Casimir bounds for spins 5/2 on a 14-site fragment of the kagome lattice

All 14 sites have spin s = 5/2. H = Σ J Sᵢ·Sⱼ over 20 bonds:
J = 3 on 1–3, 2–3, 4–5, 6–8, 8–11, 9–10, 12–13, 12–14
J = 2 on 1–2, 3–4, 3–5, 4–7, 5–6, 5–8, 7–9, 8–10, 9–12, 10–11, 10–12, 13–14
Bound E₀, the lowest of its 7.8×10¹⁰ energies, by splitting H into solvable pieces.

Bounds, including those in the coupled state's steps, are rounded outwards (lower ones down, upper ones up). Gaps, the slack and its shares come from the printed numbers.

If H is a sum of pieces, E₀ is at least the sum of their lowest eigenvalues. S(A) sums the spins on the sites A, so S(A)² = Σ s(s+1) + 2Σ Sᵢ·Sⱼ. Two such spins of sizes a and b, coupled to c (written a ⊗ b → c), have S(A)·S(B) = [c(c+1) − a(a+1) − b(b+1)]/2. Images are under the 8 symmetries generated by (13 14), (1 2) and (1 13)(2 14)(3 12)(4 9)(5 10)(6 11).

Minimizing each bond, E₀ ≥ −12×2×(5/2)×(5/2 + 1) − 8×3×(5/2)×(5/2 + 1) = −420. That would need S₃·S(1,2,4,5) = −4×8.75 = −35, below its minimum −27.5.

A star is a site with some of its neighbours. A linear program shares the couplings among stars:
  2 S₈·S(5,6,10,11) ≥ −2×(5/2)×(10 + 1) = −55
  2 S₃·S(1,2,5) ≥ −2×(5/2)×(15/2 + 1) = −42.5; likewise S₁₂·S(10,13,14)
  2 S₄·S(3,5,7) ≥ −2×(5/2)×(15/2 + 1) = −42.5; likewise S₉·S(7,10,12)
  S₁·S(2,3) ≥ −(5/2)×(5 + 1) = −15; likewise S₂·S(1,3), S₁₃·S(12,14) and S₁₄·S(12,13)
  S₅·S(4,6) ≥ −(5/2)×(5 + 1) = −15; likewise S₁₀·S(9,11)
  S₆·S(5,8) ≥ −(5/2)×(5 + 1) = −15; likewise S₁₁·S(8,10)
Pairs in several pieces get their full J: 2×1 = 2 on 1–2, 5–6; 2 + 1 = 3 on 1–3, 4–5, 6–8 (and pairs equivalent by symmetry). So E₀ ≥ −55 − 2×42.5 − 2×42.5 − 4×15 − 2×15 − 2×15 = −345. No weights do better: ⟨Sᵢ·Sⱼ⟩ = −7.5 on 1–2, 1–3, 2–3, 4–5, 4–7, 5–6, 6–8, 7–9, 8–11, 9–10, 10–11, 12–13, 12–14, 13–14; −6.25 on 3–4, 3–5, 5–8, 8–10, 9–12, 10–12 obeys all such inequalities at this energy. But it makes S(1,2,3)² = 26.25 + 2×(−3×7.5) = −18.75, below its minimum 0.75.

Adding triangles:
  S(1,2,3)² ≥ (1/2)×(3/2) = 0.75; likewise S(12,13,14)²
  S₃·S(1,2) ≥ −(5/2)×(5 + 1) = −15; likewise S₁₂·S(13,14)
  S(3,4,5)² ≥ (1/2)×(3/2) = 0.75; likewise S(9,10,12)²
  S₄·S(5,7) ≥ −(5/2)×(5 + 1) = −15; likewise S₉·S(7,10)
  S(5,6,8)² ≥ (1/2)×(3/2) = 0.75; likewise S(8,10,11)²
  S₇·S(4,9) ≥ −(5/2)×(5 + 1) = −15
  S₈·S(6,11) ≥ −(5/2)×(5 + 1) = −15
Pairs in several pieces get their full J: 2 + 1 = 3 on 1–3, 4–5, 6–8; 2×1 = 2 on 4–7 (and pairs equivalent by symmetry). Subtract the squares' s(s+1) terms, 18×8.75 = 157.5. So E₀ ≥ 2×0.75 − 2×15 + 2×0.75 − 2×15 + 2×0.75 − 15 − 15 − 157.5 = −243.

S(A)², S(B)² and S(A)·S(B) commute, so mixed pieces are solvable too, bonded or not:
  1.84 S₃·S(1,2,4,5) + 0.42 S(1,2,4,5)² is least at 5/2 ⊗ 5 → 5/2: 1.84×(−15) + 0.42×30 = −15 [2 images]
  −0.84 S(4,5)·S(1,2,3) + 0.205 S(4,5)² + 0.58 S(1,2,3)² is least at 1 ⊗ 1/2 → 3/2: −0.84×0.5 + 0.205×2 + 0.58×0.75 = 0.425 [2 images]
  S₃·S(4,5) + 0.875 S(4,5)² is least at 5/2 ⊗ 2 → 1/2: (−7) + 0.875×6 = −1.75 [2 images]
  2 S₅·S(6,8) + 1.5 S(6,8)² is least at 5/2 ⊗ 2 → 1/2: 2×(−7) + 1.5×6 = −5 [2 images]
  2 S₇·S(4,9) ≥ −2×(5/2)×(5 + 1) = −30
Pairs in several pieces get their full J: 1.16 + 0.84 = 2 on 1–2; 1.84 + 1.16 = 3 on 1–3; 0.84 − 0.84 = 0 on 1–4, 1–5; 1.84 + 1 − 0.84 = 2 on 3–4, 3–5; 1.75 + 0.84 + 0.41 = 3 on 4–5 (and pairs equivalent by symmetry). Subtract the squares' s(s+1) terms, 17.16×8.75 = 150.15. So E₀ ≥ −2×15 + 2×0.425 − 2×1.75 − 2×5 − 30 − 150.15 = −222.8.

Any state's mean energy bounds E₀ from above. A collinear state with 3, 4, 8, 9, 12 down frustrates 1–2, 3–4, 5–6, 9–12, 10–11, 13–14 and gives −8×18.75 − 6×12.5 + 6×12.5 = −150. In a coupled state Sᵢ acts as gᵢS(A) (projection theorem), with g = 1 at first. Joining A to B adds the energy K times the product S(A)·S(B), where K = Σ J gᵢgⱼ over the bonds between them:
  Align S(5,7) to 5: g = 1/2.
  Align S(6,11) to 5: g = 1/2.
  S₁₃ with S₁₄, 5/2 ⊗ 5/2 → 3: product (12 − 8.75 − 8.75)/2 = −2.75, K = 2, energy −5.5; g scales by 1/2 and 1/2.
  S₁₂ with S(13,14), 5/2 ⊗ 3 → 1/2: product (0.75 − 8.75 − 12)/2 = −10, K = 2×3×(1/2) = 3, energy −30; g scales by (8.75 − 10)/0.75 = −5/3 and 8/3.
  S₄ with S(5,7), 5/2 ⊗ 5 → 5/2: product (8.75 − 8.75 − 30)/2 = −15, K = 3×(1/2) + 2×(1/2) = 2.5, energy −37.5; g scales by (8.75 − 15)/8.75 = −5/7 and 12/7.
  S₁ with S₂, 5/2 ⊗ 5/2 → 3: product (12 − 8.75 − 8.75)/2 = −2.75, K = 2, energy −5.5; g scales by 1/2 and 1/2.
  S(6,11) with S(12,13,14), 5 ⊗ 1/2 → 9/2: product (24.75 − 30 − 0.75)/2 = −3, K = 0, energy 0; g scales by (30 − 3)/24.75 = 12/11 and −1/11.
  S(4,5,7) with S₁₀, 5/2 ⊗ 5/2 → 5: product (30 − 8.75 − 8.75)/2 = 6.25, K = 0, energy 0; g scales by 1/2 and 1/2.
  S(1,2) with S₃, 3 ⊗ 5/2 → 1/2: product (0.75 − 12 − 8.75)/2 = −10, K = 2×3×(1/2) = 3, energy −30; g scales by (12 − 10)/0.75 = 8/3 and −5/3.
  S(4,5,7,10) with S₉, 5 ⊗ 5/2 → 5/2: product (8.75 − 30 − 8.75)/2 = −15, K = 2×(3/7) + 3×(1/2) = 33/14, energy −495/14; g scales by (30 − 15)/8.75 = 12/7 and −5/7.
  S(4,5,7,9,10) with S(6,11,12,13,14), 5/2 ⊗ 9/2 → 4: product (20 − 8.75 − 24.75)/2 = −6.75, K = 2×(6/11)×(36/49) + 2×(−5/7)×(5/33) + 2×(6/11)×(6/7) + 2×(5/33)×(6/7) = 2878/1617, energy < −12.01391; g scales by (8.75 − 6.75)/20 = 1/10 and 9/10.
  S(4,5,6,7,9…14) with S₈, 4 ⊗ 5/2 → 3/2: product (3.75 − 20 − 8.75)/2 = −12.5, K = 2×(18/245) + 2×3×(27/55) + 2×(3/35) = 8796/2695, energy < −40.79777; g scales by (20 − 12.5)/3.75 = 2 and −1.
  S(1,2,3) with S(4…14), 1/2 ⊗ 3/2 → 2: product (6 − 0.75 − 3.75)/2 = 0.75, K = 2×(−5/3)×(−6/49) + 2×(−5/3)×(36/245) = −4/49, energy −3/49.
So E₀ ≤ −2×5.5 − 2×30 − 37.5 − 495/14 − 12.01391 − 40.79777 − 3/49 < −196.73, with S = 2.

method | certified E₀ | relative gap to −205.39
20 bonds | ≥ −420.00 | 104%
+ 70 stars | ≥ −345.00 | 68%
+ 6 triangles | ≥ −243.00 | 18%
9 pieces as above | ≥ −222.80 | 8.5%
best mixed pieces found on pairs, ≤ 6 connected sites, stars or bicliques (0.9 s) | ≥ −222.59 | 8.4%
SDP, ⟨O†O⟩ ≥ 0 for O linear in the spins (37 moments, <0.1 s) | ≥ −237.71 | 16%
SDP, O quadratic (1303 moments, 1 s) | ≥ −209.64 | 2.1%
collinear | ≤ −150.00 | 27%
coupled | ≤ −196.73 | 4.2%
matrix-product state (80 multiplets kept, S = 0, 10 s) | ≤ −205.39 | 0

Uncertified ⟨Sᵢ·Sⱼ⟩, averaged over images, in the matrix-product state (coupled state in brackets): −2.75 (−2.75) on 1–2, −4.85 (−5.00) on 1–3, −1.46 (0.44) on 3–4, −1.81 (−0.53) on 3–5, −6.62 (−7.50) on 4–5, −7.06 (−6.96) on 4–7, −3.67 (−2.93) on 5–6, −1.21 (−0.99) on 5–8, −5.94 (−6.14) on 6–8. The last split's slack, −205.39 + 222.8 = 17.41, divides among its pieces by how far their means in that state (from unrounded correlations) exceed their minima:
piece | mean | minimum | share with images
2 S₅·S(6,8) + 1.5 S(6,8)² | −1.32 | −5 | 42%
S₃·S(4,5) + 0.875 S(4,5)² | 0.46 | −1.75 | 25%
−0.84 S(4,5)·S(1,2,3) + 0.205 S(4,5)² + 0.58 S(1,2,3)² | 1.41 | 0.425 | 11%
1.84 S₃·S(1,2,4,5) + 0.42 S(1,2,4,5)² | −14.05 | −15 | 11%
2 S₇·S(4,9) | −28.26 | −30 | 10%
Rounding makes the shares total 99%.